Raising a lower bound with dressed operators: two Ga–H σ bonds and one empty orbital of gallane

Gallane (GaH₃, SMILES [GaH3]). Bond lengths in Å: Ga–H2, Ga–H3 1.57. We keep 4 electrons in 5 localized RHF/def2-SVP orbitals, and freeze the other 30. Filled in the mean field: 1 = σ(Ga–H2), 2 = σ(Ga–H3). Empty: 3 = p(Ga), 4 = σ*(Ga–H2), 5 = σ*(Ga–H3).

Let a_p and b_p remove an up and a down electron from orbital p, and E_pq = a_p†a_q + b_p†b_q. Then H = Σ h_pq E_pq + ½ Σ (pq|rs) (E_pq E_rs − δ_qr E_ps) is defined by these rounded integrals, with h_pq = h_qp and (pq|rs) = (qp|rs) = (rs|pq). Any others are set to zero. That can drop small repulsion integrals, apart from their mean field, which we add to h. With that and the rounding, this H is only a model of the active space. Energies are in millihartree.
h11 = −1502, h22 = −1502, h33 = −1026, h44 = −917, h55 = −917, h12 = −64, h14 = 43, h15 = −48, h24 = −48, h25 = 43, h45 = −105
(11|11) = 542, (11|22) = 235, (11|33) = 281, (11|44) = 458, (11|55) = 259, (22|22) = 542, (22|33) = 281, (22|44) = 259, (22|55) = 458, (33|33) = 317, (33|44) = 282, (33|55) = 282, (44|44) = 426, (44|55) = 271, (55|55) = 426
(12|12) = 5, (13|13) = 20, (14|14) = 109, (15|15) = 15, (23|23) = 20, (24|24) = 15, (25|25) = 109, (34|34) = 21, (35|35) = 21, (45|45) = 18
(11|12) = 2, (11|14) = −101, (11|15) = −10, (11|24) = 34, (11|25) = 32, (11|45) = 24, (22|12) = 2, (22|14) = 32, (22|15) = 34, (22|24) = −10, (22|25) = −101, (22|45) = 24, (33|12) = 9, (33|14) = 27, (33|15) = 8, (33|24) = 8, (33|25) = 27, (33|45) = 6, (44|12) = 2, (44|14) = −83, (44|15) = −5, (44|24) = 24, (44|25) = 28, (44|45) = 17, (55|12) = 2, (55|14) = 28, (55|15) = 24, (55|24) = −5, (55|25) = −83, (55|45) = 17
(12|14) = 10, (12|15) = 5, (12|24) = 5, (12|25) = 10, (12|45) = 5, (13|23) = 10, (13|34) = 18, (13|35) = 9, (14|15) = 12, (14|24) = −7, (14|25) = 2, (14|45) = −6, (15|24) = 4, (15|25) = −7, (15|45) = 11, (23|34) = 9, (23|35) = 18, (24|25) = 12, (24|45) = 11, (25|45) = −6, (34|35) = 8

E₀ is the lowest energy of this finite-basis H for 4 electrons with total spin 0. ⟨H⟩ is linear in the moments γ_pq = ⟨E_pq⟩ and Γ(pq|rs) = ⟨E_pq E_rs⟩ − δ_qr γ_ps, the spin-free one- and two-electron reduced density matrices (RDMs). As H is real, we can take the state to be real, with γ_pq = γ_qp and Γ(pq|rs) = Γ(rs|pq) = Γ(qp|sr). Minimizing ⟨H⟩ over all values of the moments that meet a chosen set of necessary conditions is a semidefinite program, and gives a lower bound (the variational 2-RDM method, or bootstrap).

Our operators are the excitations E_pq, the triplet excitations M_pq = √6 b_p†a_q, the singlet pairs S_pq = b_q a_p + b_p a_q, the triplet pairs T_pq = √6 a_q a_p, the hole pairs S† and T†, and c_p = √2 a_p and c†. The square roots only clear fractions. Averaging a state over all directions of its spin leaves γ and Γ unchanged, so we always do so, for trial states too. Then γ and Γ determine the averages of our operators' products. Normal ordering gives
⟨S_pq†S_rs⟩ = Γ(pr|qs) + Γ(ps|qr)
⟨T_pq†T_rs⟩ = Γ(pr|qs) − Γ(ps|qr)
For holes, add 2δ_pq w_rs + 2δ_rs w_pq − δ_ps w_rq − δ_rq w_ps to each Γ(pq|rs), where w = δ − γ.

The N-representability conditions that we impose are:
- Sum rules, two for the number of electrons and one for the total spin: Σ γ_pp = 4, Σ_r Γ(pq|rr) = 3γ_pq and Σ_r Γ(pr|rq) = 0.
- Box bounds: 0 ≤ γ_pp ≤ 2, 0 ≤ Γ(pp|qq) ≤ 4, and any other γ is within ±1 and Γ within ±2.
- ⟨A†A⟩ ≥ 0 for each single operator A above.
- The square O†O has ⟨O†O⟩ ≥ 0 for every real combination O of the operators in a chosen basis, so that their moment matrix ⟨A†B⟩ is positive semidefinite. It has a block for each type of operator, and the constant 1 counts as type E. Complete blocks give the P (S, T), Q (S†, T†) and G (E, M) conditions.

This H is small enough to diagonalize, so we do that first. To make a trial state, we take the main kets of the exact lowest state, and optimize and round their amplitudes. This trial state, which we don't normalize, gives an upper bound. In its kets, pq creates the singlet pair a_p†b_q† + a_q†b_p†, and pp creates a_p†b_p†.
ψ = 100|11 22⟩ − 10|11 55⟩ − 10|22 44⟩ − 2|11 33⟩ − 2|22 33⟩ − |11 45⟩ + |12 33⟩ − |12 44⟩ − |12 55⟩ − |22 45⟩ + |44 55⟩
Its energy is U ≈ −4016.972, and its correlation energy, counted from its first ket, is 23. The orbitals hold 1.98, 1.98, 0.00, 0.02 and 0.02 electrons. By the gap we mean U minus the lower bound, and by a gain or loss a rise or fall of the lower bound. We also solve with complete blocks beforehand, and use that bound and E₀ to judge our progress and decide when to stop.

We start with these operators in the basis:
Complete blocks: E, M
The bound is then −4025.92.

The solver's cost grows with the size of the moment matrix, so here we add dressed operators: fixed combinations of up to 8 terms, each of which takes only one row. To find candidates, we take the matrix that each block would have if it were complete, as 1 − θ times its value at the minimizer plus θ times its value in ψ. We search it for small submatrices with a negative eigenvalue, and round the lowest eigenvectors of the most promising. There are three ways to use each: imposing only its own square, adding it to the basis as one operator, so that it can mix with the others in its block, and adding each of its terms separately. Each way includes the one before. At each step we try each candidate as one operator, and keep the one that gains most. Afterwards we compare the three ways for the winner and a random sample of the others. Choices are made before rounding, and ties or very near ties are broken arbitrarily. Gains, losses and computed bounds follow from the rounded gaps, so a very small gain or loss shows as zero. Moments, matrix entries, weights and other diagnostics are each rounded from unrounded values, so they can disagree in the last digits, or show as zero when small. Numbers are computed in floating point unless they are called proved. Proved bounds are rounded outwards, and the windows between them come from the printed numbers, as do percentages. By the minimizer we mean the optimal moments, taken near their analytic centre if they aren't unique.

The dual solution is a certificate: it writes ⟨H⟩ as the bound plus nonnegative terms, such as weighted squares. A term's slack is its value in ψ, so the slacks add up to the gap and show where the bound, or ψ, falls short. In a tight certificate, an operator's square can therefore have a large weight only if the operator nearly annihilates ψ. A certificate's split into squares isn't unique, so squares that we quote in different places can come from different splits. If a square averages to −v at the minimizer, forcing it up to zero should raise the bound by about kv²/2, where k is its stiffness. A new operator often gains more than that, since it allows other squares too. One extra solve gives the stiffness of every square: 1/k = gᵀ(∇²Φ)⁻¹g, where g is the gradient of that average with respect to the independent moments, and Φ = −μ Σ log det is the interior-point solver's barrier, summed over the blocks and scalar inequalities, at the central path's point with μ = gap/200.

Step 1. The gap is 8.95. We try 9 candidates, and show 6.
Terms with most slack, taking at most one from each block: the square of E12 + E21 + 0.97 E14 + 2.13 + … with weight 19 has 1.8; the square of M15 − M24 − 0.44 M44 + 0.44 M55 + … with weight 11 has 1.5.
The minimizer has Γ(12|33) = −0.005 (−0.002 in ψ; coefficient 18 in ⟨H⟩, counting every term with this moment) and Γ(13|32) = 0.0028 (0.0008 in ψ; coefficient 20 in ⟨H⟩). For A = T13 and B = T23,
⟨A†A⟩ = Γ(11|33) − Γ(13|31) = 0.001
⟨A†B⟩ = Γ(12|33) − Γ(13|32) = −0.008, ⟨B†B⟩ = Γ(22|33) − Γ(23|32) = 0.001
So O = A + B has ⟨O†O⟩ = −0.014, against 0.0012 in ψ.
θ | O | ⟨O†O⟩ | in ψ | k | kv²/2 | gain from its square | as one operator | as separate terms
0 | S44 + S55 + 0.9 S33 + 0.3 S11 + 0.3 S22 | −0.62 | 0.26 | 21 | 4.0 | 3.13 | 3.13 | 4.84
0.7 | S44 + S55 + 0.9 S33 + 0.2 S11 + 0.2 S22 | −0.56 | 0.055 | 38 | 6.0 | 4.51 | 4.51 | 4.84
0.7 | S44 + S55 + 0.1 S11 + 0.1 S22 | −0.18 | 0.003 | 170 | 2.8 | 2.68 | 2.68 | 3.28
0 | S11† + S22† + 0.2 S33† + 0.2 S44† + 0.2 S55† | −0.34 | 0.19 | 58 | 3.4 | 2.65 | 2.65 | 3.95
0.7 | S11† + S22† + 0.1 S33† + 0.1 S44† + 0.1 S55† | −0.22 | 0.018 | 150 | 3.6 | 3.50 | 3.50 | 3.95
0 | T13 + T23 | −0.014 | 0.0012 | 470 | 0.05 | 0.12 | 0.12 | 0.12
We keep S44 + S55 + 0.9 S33 + 0.2 S11 + 0.2 S22. To see why S55 and S22 go together, note that S55|11 55⟩ = S22|11 22⟩. These kets have amplitudes −10 and 100 in ψ, so they cancel in S55 + 0.1 S22. Its square averages to 0.00081 in ψ, against 0.040 for S55 alone.

Step 2. The gap is 4.44. We try 15 candidates, and show 6.
Slack in each block or other part of the certificate, leaving out any that rounds to zero: box bounds 0.02, single operators 0.09, E 2.02, M 1.47, S 0.84.
The off-diagonal moments that lower the minimizer's energy most, relative to ψ, are Γ(11|14) = 0.009 (0.000 in ψ; coefficient −202 in ⟨H⟩), Γ(22|25) = 0.009 (0.000 in ψ; coefficient −202 in ⟨H⟩), Γ(13|23) = −0.10 (−0.02 in ψ; coefficient 20 in ⟨H⟩) and γ15 = 0.017 (0.000 in ψ; coefficient −96 in ⟨H⟩).
The minimizer has Γ(15|15) = −0.08 (0.00 in ψ; coefficient 15 in ⟨H⟩) and Γ(24|24) = −0.08 (0.00 in ψ; coefficient 15 in ⟨H⟩). For A = S11†, B = S22†, C = S55† and D = S44†,
⟨A†A⟩ = 4 − 4γ11 + 2Γ(11|11) = 0.047
⟨A†B⟩ = 2Γ(12|12) = 0.014, ⟨B†B⟩ = 4 − 4γ22 + 2Γ(22|22) = 0.047
⟨A†C⟩ = 2Γ(15|15) = −0.170, ⟨B†C⟩ = 2Γ(25|25) = −0.395, ⟨C†C⟩ = 4 − 4γ55 + 2Γ(55|55) = 3.96
⟨A†D⟩ = 2Γ(14|14) = −0.39, ⟨B†D⟩ = 2Γ(24|24) = −0.17, ⟨C†D⟩ = 2Γ(45|45) = 0.02, ⟨D†D⟩ = 4 − 4γ44 + 2Γ(44|44) = 3.96
So O = A + B + 0.14C + 0.1D has ⟨O†O⟩ = −0.030, against 0.016 in ψ.
θ | O | ⟨O†O⟩ | in ψ | k | kv²/2 | gain from its square | as one operator | as separate terms
0 | S33 + 0.6 S45 − 0.4 S55 + 0.1 S12 | −0.037 | 0.014 | 650 | 0.44 | 0.42 | 0.57 | 1.12
0.7 | S44 + S55 − 0.8 S33 + 0.1 S11 − 0.1 S12 + 0.1 S22 | −0.090 | 0.0059 | 59 | 0.24 | 0.21 | 0.29 | 0.78
0 | S11† + S22† + 0.14 S55† + 0.1 S44† | −0.030 | 0.016 | 71 | 0.03 | 0.08 | 0.08 | 0.10
0.7 | S11† + S22† + 0.1 S44† + 0.1 S55† + 0.05 S45† + 0.04 S33† | −0.041 | 0.0006 | 92 | 0.08 | 0.26 | 0.26 | 0.46
0.7 | S11† + S22† + 0.1 S44† + 0.1 S55† + 0.04 S33† | −0.031 | 0.0035 | 90 | 0.04 | 0.15 | 0.15 | 0.24
0.7 | T34 − T35 | −0.022 | 0 | 640 | 0.15 | 0.21 | 0.21 | 0.21
We keep S33 + 0.6 S45 − 0.4 S55 + 0.1 S12. Since S55 takes an electron from the nearly empty σ*(Ga–H3), it nearly annihilates ψ, and its square averages to only 0.040 there.

Step 3. The gap is 3.87. We try 15 candidates, and show 5.
Terms with most slack: the square of S33 + 0.8 S44 + 0.69 S55 + 0.17 S45 + … with weight 27 has 1.0; the square of E22 + 0.94 E55 − 0.88 E11 − 0.87 E44 + … with weight 70 has 0.7; the square of M14 + 0.39 M44 − 0.31 M24 + 0.28 M15 + … with weight 44 has 0.32.
The minimizer has Γ(12|45) = −0.006 (0.001 in ψ; coefficient 10 in ⟨H⟩) and Γ(15|42) = 0.0022 (−0.0004 in ψ; coefficient 8 in ⟨H⟩). For A = T14, B = T25, C = T15 and D = T24,
⟨A†A⟩ = Γ(11|44) − Γ(14|41) = 0.000
⟨A†B⟩ = Γ(12|45) − Γ(15|42) = −0.0085, ⟨B†B⟩ = Γ(22|55) − Γ(25|52) = 0
⟨A†C⟩ = Γ(11|45) − Γ(14|51) = −0.002, ⟨B†C⟩ = Γ(12|55) − Γ(15|52) = 0.012, ⟨C†C⟩ = Γ(11|55) − Γ(15|51) = 0.03
⟨A†D⟩ = Γ(12|44) − Γ(14|42) = 0.013, ⟨B†D⟩ = Γ(22|45) − Γ(24|52) = −0.001, ⟨C†D⟩ = Γ(12|54) − Γ(14|52) = 0.00, ⟨D†D⟩ = Γ(22|44) − Γ(24|42) = 0.03
So O = A + B − 0.3C − 0.3D has ⟨O†O⟩ = −0.025, against 0.0016 in ψ.
θ | O | ⟨O†O⟩ | in ψ | k | kv²/2 | gain from its square | as one operator | as separate terms
0.7 | S55 + 0.9 S14 + 0.9 S33 + 0.7 S25 + 0.5 S45 + 0.1 S22 + 0.04 S11 | −0.070 | 0.0044 | 200 | 0.49 | 0.42 | 0.65 | 1.68
0.7 | S11† + S22† + 0.1 S44† + 0.1 S55† + 0.04 S33† | −0.040 | 0.0035 | 86 | 0.07 | 0.11 | 0.11 | 0.18
0.7 | T14 + T25 − 0.2 T15 − 0.2 T24 | −0.023 | 0.0002 | 460 | 0.12 | 0.17 | 0.17 | 0.44
0 | T14 + T25 − 0.3 T15 − 0.3 T24 | −0.025 | 0.0016 | 390 | 0.12 | 0.17 | 0.17 | 0.44
0.7 | T34 − 0.8 T35 | −0.013 | 0 | 540 | 0.05 | 0.05 | 0.05 | 0.05
We keep S55 + 0.9 S14 + 0.9 S33 + 0.7 S25 + 0.5 S45 + 0.1 S22 + 0.04 S11. Since S45 takes an electron from the nearly empty σ*(Ga–H2), it nearly annihilates ψ, and its square averages to only 0.0010 there.

Step 4. The gap is 3.22. We try 16 candidates, and show 6.
Slack by part: single operators 0.03, E 1.23, M 0.90, S 1.06.
Off the diagonal, the energy is lowered most by Γ(11|14) = 0.010 (0.000 in ψ; coefficient −202 in ⟨H⟩), Γ(24|24) = −0.11 (0.00 in ψ; coefficient 15 in ⟨H⟩), Γ(22|25) = 0.007 (0.000 in ψ; coefficient −202 in ⟨H⟩) and γ24 = 0.012 (0.000 in ψ; coefficient −96 in ⟨H⟩).
The minimizer has Γ(12|45) = −0.008 (0.001 in ψ; coefficient 10 in ⟨H⟩) and Γ(15|42) = 0.004 (0.000 in ψ; coefficient 8 in ⟨H⟩). For A = T14, B = T25 and C = T24,
⟨A†A⟩ = Γ(11|44) − Γ(14|41) = 0
⟨A†B⟩ = Γ(12|45) − Γ(15|42) = −0.011, ⟨B†B⟩ = Γ(22|55) − Γ(25|52) = 0
⟨A†C⟩ = Γ(12|44) − Γ(14|42) = 0.014, ⟨B†C⟩ = Γ(22|45) − Γ(24|52) = −0.001, ⟨C†C⟩ = Γ(22|44) − Γ(24|42) = 0.03
So O = A + 0.8B − 0.3C has ⟨O†O⟩ = −0.023, against 0.0029 in ψ.
θ | O | ⟨O†O⟩ | in ψ | k | kv²/2 | gain from its square | as one operator | as separate terms
0 | S44 + 0.7 S55 − 0.4 S33 + 0.1 S11 − 0.1 S12 + 0.1 S22 | −0.032 | 0.013 | 680 | 0.35 | 0.25 | 0.29 | 0.98
0.7 | S44 + S55 − 0.5 S33 + 0.1 S11 + 0.1 S22 − 0.06 S12 | −0.033 | 0.0011 | 540 | 0.29 | 0.22 | 0.30 | 0.98
0.7 | T14 + T25 − 0.2 T15 − 0.2 T24 | −0.030 | 0.0002 | 320 | 0.14 | 0.13 | 0.13 | 0.40
0 | T14 + 0.8 T25 − 0.3 T24 | −0.023 | 0.0029 | 530 | 0.14 | 0.14 | 0.14 | 0.27
0.7 | T14 + 0.9 T25 − 0.2 T24 | −0.025 | 0.0022 | 440 | 0.14 | 0.12 | 0.12 | 0.27
0 | T14† + T25† + 0.3 T15† + 0.2 T24† | −0.0088 | 0.0095 | 250 | 0.01 | 0.00 | 0.00 | 0.00
We keep S44 + S55 − 0.5 S33 + 0.1 S11 + 0.1 S22 − 0.06 S12. Note that S44|22 44⟩ = S11|11 22⟩. These kets have amplitudes −10 and 100 in ψ, so they cancel in S44 + 0.1 S11. Its square averages to 0.00081 in ψ, against 0.040 for S44 alone.

Step 5. The gap is 2.924. We try 16 candidates, and show 5.
The minimizer has Γ(12|55) = 0.009 (0.004 in ψ; coefficient 4 in ⟨H⟩) and Γ(15|52) = −0.0046 (−0.0020 in ψ; coefficient −14 in ⟨H⟩). For A = T25 and B = T15,
⟨A†A⟩ = Γ(22|55) − Γ(25|52) = 0
⟨A†B⟩ = Γ(12|55) − Γ(15|52) = 0.0133, ⟨B†B⟩ = Γ(11|55) − Γ(15|51) = 0.044
So O = A − 0.3B has ⟨O†O⟩ = −0.0040, against 0.0030 in ψ.
θ | O | ⟨O†O⟩ | in ψ | k | kv²/2 | gain from its square | as one operator | as separate terms
0 | S33 − 0.5 S14 + 0.5 S15 + 0.5 S24 − 0.5 S25 − 0.4 S44 + 0.1 S12 | −0.025 | 0.020 | 160 | 0.050 | 0.063 | 0.170 | 0.889
0 | S44 − 0.9 S55 + 0.1 S11 − 0.05 S22 | −0.012 | 0.0063 | 2400 | 0.17 | 0.157 | 0.301 | 0.689
0.7 | S25 − S33 + 0.8 S14 − 0.3 S15 − 0.3 S24 + 0.2 S44 − 0.04 S12 − 0.02 S22 | −0.026 | 0.0013 | 120 | 0.041 | 0.050 | 0.139 | 0.889
0 | S11† + S22† + 0.1 S33† + 0.1 S44† + 0.1 S55† | −0.050 | 0.018 | 53 | 0.066 | 0.083 | 0.083 | 0.146
0 | T25 − 0.3 T15 | −0.0040 | 0.0030 | 7700 | 0.062 | 0.063 | 0.063 | 0.069
We keep S44 − 0.9 S55 + 0.1 S11 − 0.05 S22.

Step 6. The gap is 2.623. We try 17 candidates, and show 6.
Terms with most slack: the square of E11 − 0.95 E22 + 0.94 E44 − 0.83 E55 + … with weight 90 has 0.6; the square of S33 + 0.78 S44 + 0.5 S55 + 0.45 S45 + … with weight 42 has 0.6.
The minimizer has Γ(15|15) = −0.05 (0.00 in ψ; coefficient 15 in ⟨H⟩) and Γ(24|24) = −0.033 (0.000 in ψ; coefficient 15 in ⟨H⟩). For A = S11†, B = S22†, C = S44† and D = S55†,
⟨A†A⟩ = 4 − 4γ11 + 2Γ(11|11) = 0.044
⟨A†B⟩ = 2Γ(12|12) = −0.003, ⟨B†B⟩ = 4 − 4γ22 + 2Γ(22|22) = 0.044
⟨A†C⟩ = 2Γ(14|14) = −0.39, ⟨B†C⟩ = 2Γ(24|24) = −0.07, ⟨C†C⟩ = 4 − 4γ44 + 2Γ(44|44) = 3.96
⟨A†D⟩ = 2Γ(15|15) = −0.10, ⟨B†D⟩ = 2Γ(25|25) = −0.40, ⟨C†D⟩ = 2Γ(45|45) = 0.02, ⟨D†D⟩ = 4 − 4γ55 + 2Γ(55|55) = 3.95
So O = A + B + 0.1C + 0.1D has ⟨O†O⟩ = −0.031, against 0.010 in ψ.
θ | O | ⟨O†O⟩ | in ψ | k | kv²/2 | gain from its square | as one operator | as separate terms
0 | S33 − 0.8 S14 − 0.7 S25 + 0.6 S24 + 0.5 S15 + 0.1 S12 + 0.04 S11 | −0.031 | 0.023 | 340 | 0.16 | 0.203 | 0.282 | 0.588
0.7 | S25 + 0.9 S14 − 0.8 S33 − 0.7 S44 − 0.3 S15 − 0.3 S24 − 0.1 S11 | −0.037 | 0.0025 | 300 | 0.21 | 0.198 | 0.283 | 0.588
0.7 | S14 + 0.9 S25 − 0.2 S15 − 0.2 S24 | −0.013 | 0.0001 | 1500 | 0.13 | 0.121 | 0.269 | 0.427
0 | S11† + S22† + 0.1 S44† + 0.1 S55† | −0.031 | 0.010 | 82 | 0.039 | 0.047 | 0.047 | 0.056
0.7 | S11† + S22† + 0.1 S44† + 0.1 S55† + 0.05 S33† | −0.047 | 0.0040 | 77 | 0.085 | 0.104 | 0.104 | 0.118
0.7 | S11† + S22† + 0.1 S44† + 0.1 S55† + 0.05 S33† + 0.05 S45† | −0.054 | 0.0011 | 77 | 0.11 | 0.144 | 0.144 | 0.162
We keep S25 + 0.9 S14 − 0.8 S33 − 0.7 S44 − 0.3 S15 − 0.3 S24 − 0.1 S11.

Step 7. The gap is 2.340. We try 14 candidates, and show 5.
Slack by part: E 1.13, M 0.61, S 0.60.
Off the diagonal, the energy is lowered most by Γ(11|14) = 0.007 (0.000 in ψ; coefficient −202 in ⟨H⟩), Γ(22|25) = 0.007 (0.000 in ψ; coefficient −202 in ⟨H⟩), γ24 = 0.012 (0.000 in ψ; coefficient −96 in ⟨H⟩) and γ15 = 0.011 (0.000 in ψ; coefficient −96 in ⟨H⟩).
θ | O | ⟨O†O⟩ | in ψ | k | kv²/2 | gain from its square | as one operator | as separate terms
0 | S33 − 0.4 S45 + 0.3 S15 + 0.3 S24 − 0.2 S44 − 0.2 S55 + 0.1 S12 | −0.010 | 0.014 | 600 | 0.030 | 0.032 | 0.229 | 0.305
0.7 | S33 − 0.9 S45 − 0.6 S55 + 0.4 S25 − 0.1 S44 + 0.05 S12 − 0.05 S22 | −0.012 | 0.0008 | 470 | 0.034 | 0.042 | 0.173 | 0.292
0.7 | S11† + S22† + 0.1 S44† + 0.1 S55† + 0.04 S33† | −0.067 | 0.0035 | 65 | 0.15 | 0.110 | 0.110 | 0.121
0 | S11† + S22† + 0.1 S33† + 0.1 S44† + 0.1 S45† + 0.1 S55† | −0.068 | 0.022 | 55 | 0.13 | 0.099 | 0.099 | 0.155
0.7 | T14 + T25 − 0.2 T15 − 0.2 T24 | −0.016 | 0.0002 | 390 | 0.050 | 0.086 | 0.086 | 0.105
We keep S33 − 0.4 S45 + 0.3 S15 + 0.3 S24 − 0.2 S44 − 0.2 S55 + 0.1 S12.

Step 8. The gap is 2.111. We try 13 candidates, and show 5.
The minimizer has Γ(12|45) = −0.004 (0.001 in ψ; coefficient 10 in ⟨H⟩) and Γ(15|42) = 0.004 (0.000 in ψ; coefficient 8 in ⟨H⟩). For A = T14 and B = T25,
⟨A†A⟩ = Γ(11|44) − Γ(14|41) = 0.002
⟨A†B⟩ = Γ(12|45) − Γ(15|42) = −0.0083, ⟨B†B⟩ = Γ(22|55) − Γ(25|52) = 0.003
So O = A + 0.9B has ⟨O†O⟩ = −0.011, against 0.0042 in ψ.
θ | O | ⟨O†O⟩ | in ψ | k | kv²/2 | gain from its square | as one operator | as separate terms
0 | S33 − 0.6 S14 + 0.6 S25 + 0.1 S24 + 0.04 S11 + 0.04 S12 + 0.03 S22 | −0.0057 | 0.0031 | 420 | 0.007 | 0.010 | 0.035 | 0.076
0.7 | S11† + S22† + 0.1 S44† + 0.1 S55† + 0.05 S33† | −0.060 | 0.0040 | 53 | 0.10 | 0.099 | 0.099 | 0.112
0 | T14 + 0.9 T25 | −0.011 | 0.0042 | 370 | 0.022 | 0.021 | 0.021 | 0.021
0.7 | T14 + 0.9 T25 − 0.2 T15 − 0.2 T24 | −0.019 | 0.0002 | 340 | 0.061 | 0.067 | 0.067 | 0.074
0 | T14† + T25† + 0.3 T24† + 0.2 T15† | −0.0011 | 0.0095 | 210 | <0.001 | 0.000 | 0.000 | 0.000
We keep S11† + S22† + 0.1 S44† + 0.1 S55† + 0.05 S33†. Note that S22†|11 55⟩ = S55†|11 22⟩. These kets have amplitudes −10 and 100 in ψ, so they cancel in S22† + 0.1 S55†. Its square averages to 0.0024 in ψ, against 0.042 for S22† alone.

Step 9. The gap is 2.012. We try 17 candidates, and show 6.
The minimizer has Γ(15|42) = 0.006 (0.000 in ψ; coefficient 8 in ⟨H⟩) and Γ(12|45) = −0.006 (0.001 in ψ; coefficient 10 in ⟨H⟩). For A = T14†, B = T25†, C = T15† and D = T24†,
⟨A†A⟩ = 6 − 3γ11 − 3γ44 + Γ(11|44) − Γ(14|41) = 0.0101
⟨A†B⟩ = Γ(12|45) − Γ(15|42) = −0.0124, ⟨B†B⟩ = 6 − 3γ22 − 3γ55 + Γ(22|55) − Γ(25|52) = 0.0100
⟨A†C⟩ = −3γ45 + Γ(11|45) − Γ(14|51) = −0.008, ⟨B†C⟩ = −3γ12 + Γ(12|55) − Γ(15|52) = −0.002, ⟨C†C⟩ = 6 − 3γ11 − 3γ55 + Γ(11|55) − Γ(15|51) = 0.05
⟨A†D⟩ = −3γ12 + Γ(12|44) − Γ(14|42) = −0.002, ⟨B†D⟩ = −3γ45 + Γ(22|45) − Γ(24|52) = −0.008, ⟨C†D⟩ = Γ(12|54) − Γ(14|52) = −0.002, ⟨D†D⟩ = 6 − 3γ22 − 3γ44 + Γ(22|44) − Γ(24|42) = 0.05
So O = A + B + 0.2C + 0.2D has ⟨O†O⟩ = −0.0089, against 0.0082 in ψ.
θ | O | ⟨O†O⟩ | in ψ | k | kv²/2 | gain from its square | as one operator | as separate terms
0.7 | S33 + 0.9 S25 − 0.2 S55 + 0.03 S12 + 0.02 S11 | −0.0043 | 0.00043 | 660 | 0.006 | 0.009 | 0.048 | 0.083
0 | S33 + 0.7 S25 + 0.05 S12 + 0.03 S11 + 0.03 S22 | −0.0048 | 0.0028 | 1100 | 0.013 | 0.018 | 0.051 | 0.083
0 | S11† − 0.9 S22† + 0.8 S25† − 0.7 S14† + 0.1 S44† − 0.07 S55† | −0.021 | 0.0028 | 210 | 0.046 | 0.037 | 0.037 | 0.062
0 | T14 + T25 − 0.3 T15 − 0.3 T24 | −0.032 | 0.0016 | 300 | 0.15 | 0.104 | 0.104 | 0.110
0 | T14 + 0.9 T25 − 0.3 T24 | −0.024 | 0.0029 | 410 | 0.12 | 0.078 | 0.078 | 0.081
0 | T14† + T25† + 0.2 T15† + 0.2 T24† | −0.0089 | 0.0082 | 280 | 0.011 | 0.007 | 0.007 | 0.007
We keep T14 + T25 − 0.3 T15 − 0.3 T24.

With 9 dressed operators, the bound is −4018.880 and the gap is 1.908. We stop here, because the gap meets our target of 1.915. We did try 14 more candidates, which would have gained up to 0.082, but we leave them out. The operators' squares alone would leave a gap of 3.31, and their separate terms (20 operators) would leave 1.809.
For comparison, a greedy search with up to 9 plain operators picks these, with the gap after each: S11, S22, S44 and S55 → 5.67; S33 → 4.11; S45 → 3.27; S12 → 2.793; S14 → 2.462; S25 → 2.188.

Completing every block, which gives all of P, Q and G, would leave a gap of 1.422. Adding the T1 and T2 conditions as well, ⟨O†O + OO†⟩ ≥ 0 for every cubic O, would leave 0.504.

The sum-of-squares certificate for the conditions that we chose, rounded to rational numbers and verified in exact arithmetic, proves E₀ ≥ −4018.880. These are some of its main squares:
weight | operator | slack
169 | E14 − 0.43 E11 − 0.42 E44 + 0.8 + … | 0.11
165 | E25 − 0.43 E22 − 0.42 E55 + 0.68 + … | 0.12
96 | M44 + 0.25 M14 + 0.24 M11 + 0.18 M22 + … | 0.04
62 | E11 + 0.97 E44 − 0.97 E22 − 0.91 E55 + … | 0.47
55 | M14 + 0.26 M11 + 0.15 M25 − 0.15 M15 + … | 0.06
52 | M25 + 0.31 M22 − 0.11 M24 − 0.11 M21 + … | 0.06
The sum E11 + E44 counts the electrons in σ(Ga–H2) and σ*(Ga–H2) together, and that number fluctuates much less than its parts: its variance is 0.0025 in ψ, against 0.042 for E11 alone.

With the trial state, we have proved −4018.880 ≤ E₀ ≤ −4016.972, a window of 1.908, or 8.3% of ψ's correlation energy. Our earlier diagonalization gave E₀ ≈ −4017.476, so the lower bound is off by 1.404 and the upper by 0.504.